A few dressed operators in place of all of T1 and T2: the valence electrons of AsF⁺ at 2.15 Å

AsF⁺, with its nuclei 2.15 Å apart along z. We keep 11 electrons in 8 delocalized ROHF/def2-TZVP orbitals of the doublet, named by their main parts, and freeze the other 30. Filled in the mean field: 1 = s(F) + σ(As–F), 2 = s(As), 3 = px(F), 4 = py(F), 5 = s(F) − σ(As–F). Half filled: 6 = px(As). Empty: 7 = py(As), 8 = σ*(As–F).

H = Σ h_pq E_pq + ½ Σ (pq|rs)(E_pq E_rs − δ_qr E_ps), where E_pq = a_p†a_q + b_p†b_q, and a and b annihilate up and down electrons. Our bounds are for this finite model, defined by these rounded integrals, with h_pq = h_qp, (pq|rs) = (qp|rs) = (rs|pq) and all others zero. Repulsion integrals under 15 were replaced by their mean field. All energies are in millihartree.
h11 = −7626, h22 = −4113, h33 = −6724, h44 = −6680, h55 = −5890, h66 = −3406, h77 = −3378, h88 = −4400, h12 = 257, h15 = 2, h18 = 443, h25 = 841, h28 = −119, h36 = 376, h47 = 504, h58 = −1275
(11|11) = 883, (11|22) = 281, (11|33) = 843, (11|44) = 836, (11|55) = 674, (11|66) = 236, (11|77) = 244, (11|88) = 440, (22|22) = 448, (22|33) = 272, (22|44) = 272, (22|55) = 326, (22|66) = 415, (22|77) = 390, (22|88) = 372, (33|33) = 868, (33|44) = 777, (33|55) = 629, (33|66) = 234, (33|77) = 237, (33|88) = 416, (44|44) = 852, (44|55) = 624, (44|66) = 231, (44|77) = 243, (44|88) = 415, (55|55) = 585, (55|66) = 280, (55|77) = 278, (55|88) = 420, (66|66) = 427, (66|77) = 357, (66|88) = 332, (77|77) = 383, (77|88) = 322, (88|88) = 394
(12|12) = 18, (13|13) = 167, (14|14) = 166, (15|15) = 127, (18|18) = 53, (25|25) = 71, (26|26) = 89, (27|27) = 78, (28|28) = 60, (34|34) = 42, (35|35) = 32, (38|38) = 15, (45|45) = 31, (47|47) = 20, (48|48) = 15, (58|58) = 132, (67|67) = 23, (68|68) = 19, (78|78) = 19
(11|12) = −50, (11|18) = −82, (11|25) = −151, (11|36) = −69, (11|47) = −96, (11|58) = 240, (22|12) = 20, (22|15) = −25, (22|25) = 37, (22|28) = 22, (22|47) = 16, (22|58) = −52, (33|12) = −51, (33|15) = 19, (33|18) = −73, (33|25) = −138, (33|36) = −73, (33|47) = −87, (33|58) = 218, (44|12) = −50, (44|15) = 18, (44|18) = −72, (44|25) = −136, (44|36) = −62, (44|47) = −99, (44|58) = 215, (55|12) = −30, (55|18) = −42, (55|25) = −100, (55|36) = −40, (55|47) = −56, (55|58) = 155, (66|12) = 20, (66|15) = −25, (66|25) = 43, (66|28) = 22, (66|36) = 19, (66|47) = 17, (66|58) = −54, (77|12) = 17, (77|15) = −24, (77|25) = 34, (77|28) = 22, (77|47) = 19, (77|58) = −44, (88|15) = −36, (88|18) = −33, (88|25) = −28, (88|28) = 18, (88|47) = −15, (88|58) = 34
(12|15) = −39, (12|58) = −29, (13|16) = −19, (13|23) = −15, (13|38) = −17, (14|17) = −26, (14|48) = −17, (15|18) = 63, (15|28) = −23, (15|58) = 19, (18|58) = −32, (25|28) = −25, (25|36) = 17, (25|47) = 23, (25|58) = −74, (26|56) = 23, (27|57) = 19, (35|38) = 15, (36|58) = −31, (45|48) = 15, (47|58) = −42

Can we bound the energy E of the lowest doublet to within 4 with a few well-chosen sums of cubic operators? The variational 2-RDM (two-electron reduced density matrix) lower bound, or bootstrap, is a semidefinite program. Its unknowns are the one- and two-body moments (expectation values), and it minimizes ⟨H⟩ under conditions that the true state meets. The moments that it finds, the minimizer, need not be those of any state. They can be taken real, and averaged over spin rotations and the changes of orbitals' signs that leave H unchanged. For an open shell, averaging over rotations makes the program smaller but the bound weaker. We start with the sum rules ⟨N⟩ = 11, ⟨E_pq N⟩ = 11⟨E_pq⟩ and ⟨S²⟩ = ¾, and with ⟨O†O⟩ ≥ 0 for every O that removes two electrons (the P condition), adds two (Q) or moves one (G). The three-index conditions T1 and T2 are large, so we impose them only on a few chosen operators, such as eigenvectors of their matrices at the current minimizer. Each can give a separate inequality, or a row of a small matrix, which covers their combinations too. At each step we try further conditions, shortlist them by their results, and from that list keep the cheapest that meets the target, or else the cheapest that gains at least three quarters as much as the best.

For orbital 1, say, α1 = a1†a1, β1 = b1†b1, α1′ = 1 − α1, n1 = E11, m1 = 2 − n1, q1 = n1 − 1, S1 is its spin, and z1, s1 and d1 project on zero, single and double occupation. A configuration lists the number of electrons in each orbital. The upper bound comes from a truncated configuration-interaction (CI) trial state, here multireference CISD (up to two electrons moved from 22222010 or 22122110), at −38363.68. Its main configurations, with their weights rounded down, are 22222010 76.8%, 22122110 12.7%, 22121111 5.2%, 22220012 2.3%, 20222210 0.68%, 22211021 0.44%. We build several such states with the help of full CI, which is affordable here, and pick one with a small error. Full CI also guides the search, by showing how much is left to gain. Numbers are computed in floating point unless they are called proved. Proved bounds are rounded outwards. Unproved energies and gains can be off by 1 in their last digit, as we round them so that they add up. Working uses the printed numbers, an expectation value given without working uses the unrounded moments, and a 0 may be a small number rounded.

Step 1. P, Q and G give −38376.74, which leaves a gap of 13.06. We show a few of the moments, rounded, in units of 10⁻⁴. We mostly pick ones that differ a lot from the trial state's, or that a test below depends on.
moment | meaning | trial state | minimizer
q6 | excess electrons in px(As) | −7953 | −5392
q7 | excess electrons in py(As) | 84 | −2231
s6 | px(As) singly occupied | 1864 | 4417
s7 | py(As) singly occupied | 9915 | 7681
S5·S7 | spin correlation of orbital 5 and py(As) | −12 | −458
E52 | an electron from s(As) to orbital 5 | −76 | −83
E74E85 | electrons from py(F) to py(As) and from orbital 5 to σ*(As–F) | 740 | 1853
Against the trial state, the minimizer changes the terms of H that move no electrons by +17.9. Among the others, it saves most on moving two electrons from py(F) and orbital 5 to py(As) and σ*(As–F) (−9.4), then an electron from s(As) to orbital 5 (−5.8), then an electron from orbital 5 to σ*(As–F) (−4.8).

Erdahl's T1 condition is ⟨O†O + OO†⟩ ≥ 0 for any sum O of products of three annihilators. The three-body terms cancel. T2 is like T1, but for products of a creator followed by two annihilators.
We count one eigenvector for each spin multiplet, and mark the quartets with a star. T1's lowest eigenvalues are −168, −167, −149, −133, −117, −116, −87, −79, −69, −57, −56, −53. T2's lowest eigenvalues are −223, −211, −206, −178, −176, −160, −156*, −155, −146, −140*, −135, −135. The lowest eigenvector of T2 begins 0.66 a8†b6a6 + 0.27 a8†b7a7 − 0.24 a5†b6a3 + 0.21 a8†b8a8 + 0.20 a5†a6b3. These terms carry 65% of its weight, and on their own give ⟨O†O + OO†⟩ = 106, so the small terms are what makes it negative.

To find the numbered tests, we scan thousands of simple three-index inequalities at the minimizer, and pick a few that it breaks, favouring short ones with a large estimated gain.

(1) This tests the amplitude for moving two electrons from py(F) and px(As) to px(F) and py(As) with the T1 operators u = a3a6b7, v = a3b6a7 and w = a4a6b6, writing (u,v) for ⟨u†v + vu†⟩.
(u,u) = ⟨α3α6β7 + α3′α6′β7′⟩ = ⟨¼ + ¼ q6 + ¼ q7 − ¼ m3q6 − ¼ m3q7 + ¼ q6q7 + ⅓ S3·S6 − ⅓ S3·S7 − ⅓ S6·S7⟩ = 2500 + ¼(−5392) + ¼(−2231) − ¼(117) − ¼(−46) + ¼(−18) + ⅓(−1160) − ⅓(−387) − ⅓(579) ≈ 121
(v,v) = ⟨α3β6α7 + α3′β6′α7′⟩ = ⟨¼ + ¼ q6 + ¼ q7 − ¼ m3q6 − ¼ m3q7 + ¼ q6q7 − ⅓ S3·S6 + ⅓ S3·S7 − ⅓ S6·S7⟩ = 2500 + ¼(−5392) + ¼(−2231) − ¼(117) − ¼(−46) + ¼(−18) − ⅓(−1160) + ⅓(−387) − ⅓(579) ≈ 637
(w,w) = ⟨α4α6β6 + α4′α6′β6′⟩ = ⟨½ + ½ q6 − ½ s6 − ½ m4q6⟩ = 5000 + ½(−5392) − ½(4417) − ½(0) = 95.5
(u,v) = ⟨−a6†b7†b6a7⟩ = ⟨⅔ S6·S7⟩ = ⅔(579) = 386
(u,w) = ⟨a3†b7†b6a4⟩ = ⟨⅓ E34E76 + ⅙ E74E36⟩ = ⅓(−355) + ⅙(719) = 1.5
(v,w) = ⟨−a3†a7†a6a4⟩ = ⟨−⅙ E34E76 + ⅙ E74E36⟩ = −⅙(−355) + ⅙(719) = 179
For O = u − v + w, (O,O) = 121 + 637 + 95.5 − 2(386) + 2(1.5) − 2(179) = −273.5, which is impossible. The trial state gives 528.

T2′ extends T2 by letting each of its two squares add its own single annihilators, on any of the same orbitals, to O. Three sets in braces give the orbitals for each of O's three factors. Eigenvectors halfway to the trial state are taken at the mean of its moments and the minimizer's.
A condition's cost is its number of Lagrange multipliers: one for an equation or inequality, and r(r + 1)/2 for each spin block with r rows, which makes 6304 for P, Q and G. Its gain is the rise in the bound when we add it and solve again.
To search for good orbitals for a type of condition, we estimate the gains of many choices, solve with up to three of the most promising, and list the best. Other candidates may just take the orbitals of a numbered test. In all we solve with 12 conditions, and list 11.
condition | cost | gain
lowest T1 eigenvector | 1 | 0.73
lowest T2 eigenvector | 1 | 1.21
(1) with any coefficients | 6 | 0.47
10 lowest T1 eigenvectors as separate inequalities | 10 | 1.86
10 lowest T2 eigenvectors as separate inequalities | 10 | 1.91
10 lowest T2 eigenvectors as one matrix | 39 | 2.27
10 lowest T2 eigenvectors halfway to the trial state as one matrix | 39 | 3.50
10 lowest T1 eigenvectors halfway to the trial state as one matrix | 46 | 1.81
10 lowest T1 eigenvectors as one matrix | 55 | 2.07
T1 on {6,7}{6,7}{2,3,4,6} | 111 | 0.65
T2′ on the commutators [H, a_p] | 300 | 0.00
We keep the 10 lowest T2 eigenvectors halfway to the trial state as one matrix, and the gap falls to 9.56.

Step 2.
moment | meaning | trial state | minimizer
q7 | excess electrons in py(As) | 84 | −2650
s6 | px(As) singly occupied | 1864 | 4800
s7 | py(As) singly occupied | 9915 | 7284
E85 | an electron from orbital 5 to σ*(As–F) | 989 | 1146
E74E85 | electrons from py(F) to py(As) and from orbital 5 to σ*(As–F) | 740 | 1898

T1's lowest eigenvalues are −144, −134, −128, −126, −108, −86, −84, −72, −66, −60, −60*, −58. T2's lowest eigenvalues are −199, −127, −109, −101, −99, −99, −96, −95, −77, −75, −72*, −69. The lowest eigenvector of T2 begins 0.68 a8†b8a7 − 0.37 a8†a8b7 + 0.31 b8†b8b7 − 0.26 a5†a7b5 − 0.23 b7†b8b5. These terms carry 82% of its weight, and on their own give ⟨O†O + OO†⟩ = −19.

(2) This tests the amplitude for moving a pair from px(As) to py(As) with the T1 operators u = a2a7b7 and v = a2a6b6.
(u,u) = ⟨α2α7β7 + α2′α7′β7′⟩ = ⟨½ + ½ q7 − ½ s7 − ½ m2q7⟩ = 5000 + ½(−2650) − ½(7284) − ½(185) = −59.5, which is already impossible
(v,v) = ⟨α2α6β6 + α2′α6′β6′⟩ = ⟨½ + ½ q6 − ½ s6 − ½ m2q6⟩ = 5000 + ½(−5084) − ½(4800) − ½(117) = −0.5, which is already impossible
(u,v) = ⟨a7†b7†b6a6⟩ = ⟨½ E76²⟩ = ½(35) = 17.5
For O = 2u − v, (O,O) = 4(−59.5) + (−0.5) − 4(17.5) = −308.5, which is impossible. The trial state gives 374. Mixing in 308.5/682.5 ≈ 45% of the trial state would repair it, so alone it can close at most that much of the gap.

We solve with 11 conditions, and list 10.
condition | cost | gain
(2) alone | 1 | 0.09
10 lowest T1 eigenvectors as separate inequalities | 10 | 1.20
10 lowest T2 eigenvectors as separate inequalities | 10 | 1.26
10 lowest T1 eigenvectors halfway to the trial state as one matrix | 46 | 1.33
10 lowest T2 eigenvectors halfway to the trial state as one matrix | 46 | 1.77
10 lowest T1 eigenvectors as one matrix | 55 | 1.28
10 lowest T2 eigenvectors as one matrix | 55 | 1.44
T1 on {7}{3,6}{2,4,6,7} | 106 | 0.48
10 lowest T2 eigenvectors in one matrix with those kept | 174 | 1.79
20 lowest T1 eigenvectors as one matrix | 191 | 1.54
We keep the 10 lowest T2 eigenvectors halfway to the trial state as one matrix, and the gap falls to 7.79.

Step 3.
moment | meaning | trial state | minimizer
q7 | excess electrons in py(As) | 84 | −2666
s7 | py(As) singly occupied | 9915 | 7309
S3·S7 | spin correlation of px(F) and py(As) | −259 | −677
E63 | an electron from px(F) to px(As) | 3955 | 3176
E74E85 | electrons from py(F) to py(As) and from orbital 5 to σ*(As–F) | 740 | 1830

T1's lowest eigenvalues are −121, −109, −102, −93, −82, −68, −66, −65, −53, −51, −44, −41. T2's lowest eigenvalues are −96, −79, −77, −69, −64, −61, −61*, −60, −59, −58, −51, −48*. The lowest eigenvector of T1 begins 0.69 b7a7b3 − 0.54 a7b6b4 + 0.43 b7a6b4 − 0.12 b7a7b6 + 0.11 b7b6a4. These terms carry 98% of its weight, and on their own give ⟨O†O + OO†⟩ = −93.

(3) This tests the amplitude for moving an electron from px(F) to px(As) with the T2 operators u = b3†a3a6, v = b7†a3a7 and w = b7†a6a7.
(u,u) = ⟨α3β3′α6 + α3′β3α6′⟩ = ⟨½ m3 − z3 + ⅔ S3·S6⟩ = ½(1859) − 13 + ⅔(−1324) ≈ 34
(v,v) = ⟨α3α7β7′ + α3′α7′β7⟩ = ⟨½ s7 + ⅔ S3·S7⟩ = ½(7309) + ⅔(−677) ≈ 3203
(w,w) = ⟨α6α7β7′ + α6′α7′β7⟩ = ⟨½ s7 + ⅔ S6·S7⟩ = ½(7309) + ⅔(556) ≈ 4025
(u,v) = ⟨−a6†b7†b3a7⟩ = ⟨−⅙ E63 − ⅙ E63q7 − ⅓ E73E67⟩ = −⅙(3176) − ⅙(137) − ⅓(−2679) ≈ 341
(u,w) = ⟨a3†b7†b3a7⟩ = ⟨−⅔ S3·S7⟩ = −⅔(−677) ≈ 451
(v,w) = ⟨a6†a3α7 − a6†a3β7⟩ = ⟨−⅙ E63 − ⅙ E63q7 − ⅓ E73E67⟩ = −⅙(3176) − ⅙(137) − ⅓(−2679) ≈ 341
For O = 13u − v − w, (O,O) = 169(34) + 3203 + 4025 − 26(341) − 26(451) + 2(341) = −6936, which is impossible. The trial state gives 5435. So alone it can close at most 6936/12371 ≈ 56% of the gap.

condition | cost | gain
lowest T2 eigenvector | 1 | 0.20
(3) alone | 1 | 0.14
10 lowest T1 eigenvectors as separate inequalities | 10 | 0.65
10 lowest T2 eigenvectors as separate inequalities | 10 | 0.43
19 lowest T1 eigenvectors as separate inequalities | 19 | 0.67
10 lowest T2 eigenvectors as one matrix | 46 | 0.46
10 lowest T1 eigenvectors as one matrix | 55 | 0.67
10 lowest T1 eigenvectors halfway to the trial state as one matrix | 55 | 0.61
T1 on {6,7}{6,7}{2,3,4,6,8} | 181 | 0.46
10 lowest T2 eigenvectors in one matrix with those kept | 361 | 0.99
We keep the 10 lowest T2 eigenvectors in one matrix with those kept, and the gap falls to 6.80.

Step 4.
moment | meaning | trial state | minimizer
q7 | excess electrons in py(As) | 84 | −2160
s7 | py(As) singly occupied | 9915 | 7731
S6·S7 | spin correlation of px(As) and py(As) | 217 | 462
E85² | a pair from orbital 5 to σ*(As–F) | −2280 | −2638
E74E85 | electrons from py(F) to py(As) and from orbital 5 to σ*(As–F) | 740 | 1708
Against the trial state, the minimizer changes the terms of H that move no electrons by 0.0. Among the others, it saves most on moving two electrons from py(F) and orbital 5 to py(As) and σ*(As–F) (−8.1), then a pair from orbital 5 to σ*(As–F) (−4.7), then a pair from s(As) to py(As) (−3.5).

T1's lowest eigenvalues are −76, −76, −69, −57, −51, −47, −36, −32, −28, −25, −20, −1.4. T2's lowest eigenvalues are −50, −41, −38, −36, −35, −27, −26, −26, −25, −24, −24*, −23.

(4) This tests the amplitude for moving an electron from px(F) to px(As) with the T1 operators u = a2a6b7, v = a2b6a7 and w = a2a3b7.
(u,u) = ⟨α2α6β7 + α2′α6′β7′⟩ = ⟨¼ + ¼ q6 + ¼ q7 − ¼ m2q6 − ¼ m2q7 + ¼ q6q7 + ⅓ S2·S6 − ⅓ S2·S7 − ⅓ S6·S7⟩ = 274
(v,v) = ⟨α2β6α7 + α2′β6′α7′⟩ = ⟨¼ + ¼ q6 + ¼ q7 − ¼ m2q6 − ¼ m2q7 + ¼ q6q7 − ⅓ S2·S6 + ⅓ S2·S7 − ⅓ S6·S7⟩ = 269
(w,w) = ⟨α2α3β7 + α2′α3′β7′⟩ = ⟨½ − ¼ m2 − ¼ m3 + ½ q7 + ¼ m2m3 − ¼ m2q7 − ¼ m3q7 + ⅓ S2·S3 − ⅓ S2·S7 − ⅓ S3·S7⟩ = 3677
(u,v) = ⟨−a6†b7†b6a7⟩ = ⟨⅔ S6·S7⟩ = 308
(u,w) = ⟨−a6†a3α2′ + a6†a3β7⟩ = ⟨⅓ E63 − ⅙ E63m2 + ⅓ E63q7 − ⅙ E62E23 + ⅙ E73E67⟩ = 608
(v,w) = ⟨−a7†b6†b7a3⟩ = ⟨−⅙ E63 − ⅙ E63q7 − ⅓ E73E67⟩ = 301
For O = 8u − 7v − w, (O,O) = 64(274) + 49(269) + 3677 − 112(308) − 16(608) + 14(301) = −5616, which is impossible. The trial state gives 23913. So alone it can close at most 5616/29529 ≈ 19% of the gap.

We solve with 11 conditions, and list 10.
condition | cost | gain
(4) alone | 1 | 0.09
10 lowest T1 eigenvectors as separate inequalities | 10 | 0.35
10 lowest T2 eigenvectors as separate inequalities | 10 | 0.19
10 lowest T2 eigenvectors halfway to the trial state as one matrix | 34 | 0.30
8 lowest T1 eigenvectors halfway to the trial state as one matrix | 36 | 0.25
10 lowest T1 eigenvectors as one matrix | 55 | 0.41
10 lowest T2 eigenvectors as one matrix | 55 | 0.21
14 lowest T1 eigenvectors as one matrix | 105 | 0.41
T2 on {2,8}†{3,6}{2,5,8} | 378 | 0.04
10 lowest T2 eigenvectors in one matrix with those kept | 676 | 0.40
We keep the 10 lowest T1 eigenvectors as separate inequalities, and the gap falls to 6.45.

Step 5.
moment | meaning | trial state | minimizer
d8 | σ*(As–F) doubly occupied | 297 | 373
q7 | excess electrons in py(As) | 84 | −2115
s7 | py(As) singly occupied | 9915 | 7736
S5·S7 | spin correlation of orbital 5 and py(As) | −12 | −181
E74E85 | electrons from py(F) to py(As) and from orbital 5 to σ*(As–F) | 740 | 1707

T1's lowest eigenvalues are −30, −25, −22, −22, −16, −10, −5.6*, −4.7, −2.2. T2's lowest eigenvalues are −47, −33, −31, −31, −28, −27, −27, −24, −23, −20*, −20, −18*. The lowest eigenvector of T2 begins 0.26 b4†b7b5 − 0.26 b6†b8b3 − 0.26 b4†b8b4 − 0.24 a6†b8a3 + 0.23 b5†b8b5. These terms carry 31% of its weight, and on their own give ⟨O†O + OO†⟩ = 297.

(5) This tests the spins and occupations of orbital 5, py(As) and σ*(As–F) with the T2 operators u = b5†a5a7, v = b8†a7a8 and w = b2†a2a7.
(u,u) = ⟨α5β5′α7 + α5′β5α7′⟩ = ⟨½ m5 − z5 + ⅔ S5·S7⟩ = ½(1292) − 301 + ⅔(−181) ≈ 224
(v,v) = ⟨α7α8β8′ + α7′α8′β8⟩ = ⟨½ n8 − d8 + ⅔ S7·S8⟩ = ½(1438) − 373 + ⅔(116) ≈ 423
(w,w) = ⟨α2β2′α7 + α2′β2α7′⟩ = ⟨½ m2 − z2 + ⅔ S2·S7⟩ = ½(261) − 105 + ⅔(23) ≈ 41
(u,v) = ⟨a5†b8†b5a8⟩ = ⟨−⅔ S5·S8⟩ = −⅔(−471) = 314
(u,w) = ⟨−a2†b5†b2a5⟩ = ⟨⅔ S2·S5⟩ = ⅔(−15) = −10
(v,w) = ⟨a2†b8†b2a8⟩ = ⟨−⅔ S2·S8⟩ = −⅔(−25) ≈ 16.7
For O = 4u − 3v + 2w, (O,O) = 16(224) + 9(423) + 4(41) − 24(314) + 16(−10) − 12(16.7) ≈ −341, which is impossible. The trial state gives 377. So alone it can close at most 341/718 ≈ 47% of the gap.

condition | cost | gain
lowest T2 eigenvector | 1 | 0.13
(5) alone | 1 | 0.03
3 lowest T1 eigenvectors halfway to the trial state as one matrix | 6 | 0.04
9 lowest T1 eigenvectors as separate inequalities | 9 | 0.10
10 lowest T2 eigenvectors as separate inequalities | 10 | 0.18
9 lowest T1 eigenvectors as one matrix | 37 | 0.11
10 lowest T2 eigenvectors as one matrix | 46 | 0.23
9 lowest T1 eigenvectors in one matrix with those kept | 172 | 0.14
T1 on {3,6}{2,4,7}{2,4,7} | 192 | 0.05
10 lowest T2 eigenvectors in one matrix with those kept | 645 | 0.48
We keep the 10 lowest T2 eigenvectors in one matrix with those kept, and the gap falls to 5.97.

Step 6.
moment | meaning | trial state | minimizer
q7 | excess electrons in py(As) | 84 | −1513
s6 | px(As) singly occupied | 1864 | 3408
s7 | py(As) singly occupied | 9915 | 8357
E85 | an electron from orbital 5 to σ*(As–F) | 989 | 1042
E74E85 | electrons from py(F) to py(As) and from orbital 5 to σ*(As–F) | 740 | 1543

T1's lowest eigenvalues are −28, −24, −16, −16, −14, −10, −9.9, −9.2, −2.9, −0.9. T2's lowest eigenvalues are −22, −18, −18, −18, −17*, −17, −14*, −13, −13*, −12, −11, −10. The lowest eigenvector of T1 begins 0.55 b8a6b3 − 0.51 a8b6b3 − 0.43 b6a6b2 − 0.42 b6a6b5 − 0.19 b8b6a6. These terms carry 96% of its weight, and on their own give ⟨O†O + OO†⟩ = 12.

We solve with 10 conditions, and list 9.
condition | cost | gain
10 lowest T1 eigenvectors as separate inequalities | 10 | 0.07
4 lowest T1 eigenvectors halfway to the trial state as one matrix | 10 | 0.04
10 lowest T2 eigenvectors as separate inequalities | 10 | 0.22
20 lowest T2 eigenvectors as separate inequalities | 20 | 0.22
10 lowest T2 eigenvectors as one matrix | 34 | 0.26
10 lowest T1 eigenvectors as one matrix | 55 | 0.09
T1 on {6,7}{3,4,6}{4,6,7} | 146 | 0.04
10 lowest T1 eigenvectors in one matrix with those kept | 210 | 0.12
10 lowest T2 eigenvectors in one matrix with those kept | 939 | 0.42
We keep the 10 lowest T2 eigenvectors in one matrix with those kept, and the gap falls to 5.55.

We stop here, at our limit of six steps.

These six additions cost 2040, and fall short of the target. Leaving out each addition in turn would lose 0.00, 0.00, 0.00, 0.32, 0.00 and 0.42. For comparison, P, Q and G would leave 9.87 with all of T1 at a cost of 15792, or 3.47 with all of T2′ at a cost of 164856.

For the member of the multiplet with Sz = S, which S₊ annihilates, instead of the average over rotations, P, Q and G alone would cost 18200 and leave an energy gap of 7.05.

For the conditions that we kept, the Lagrange multipliers write H as a constant plus terms with nonnegative expectation values (a sum-of-squares certificate, too long to print). Rounding them and the trial state, checking in exact arithmetic and rounding the result outwards proves −38369.23 ≤ E ≤ −38363.67.
Evaluating the certificate in the trial state shows where the remaining gap is, rounded so as to add up: 2.02 in Q, 1.21 in G, 0.01 in step 3's addition, 0.53 in step 4's addition, 0.21 in step 5's addition and 1.57 in step 6's addition. The other conditions have under 0.01 each. Full CI gives −38365.81, so 2.13 of the gap is the trial state's own error.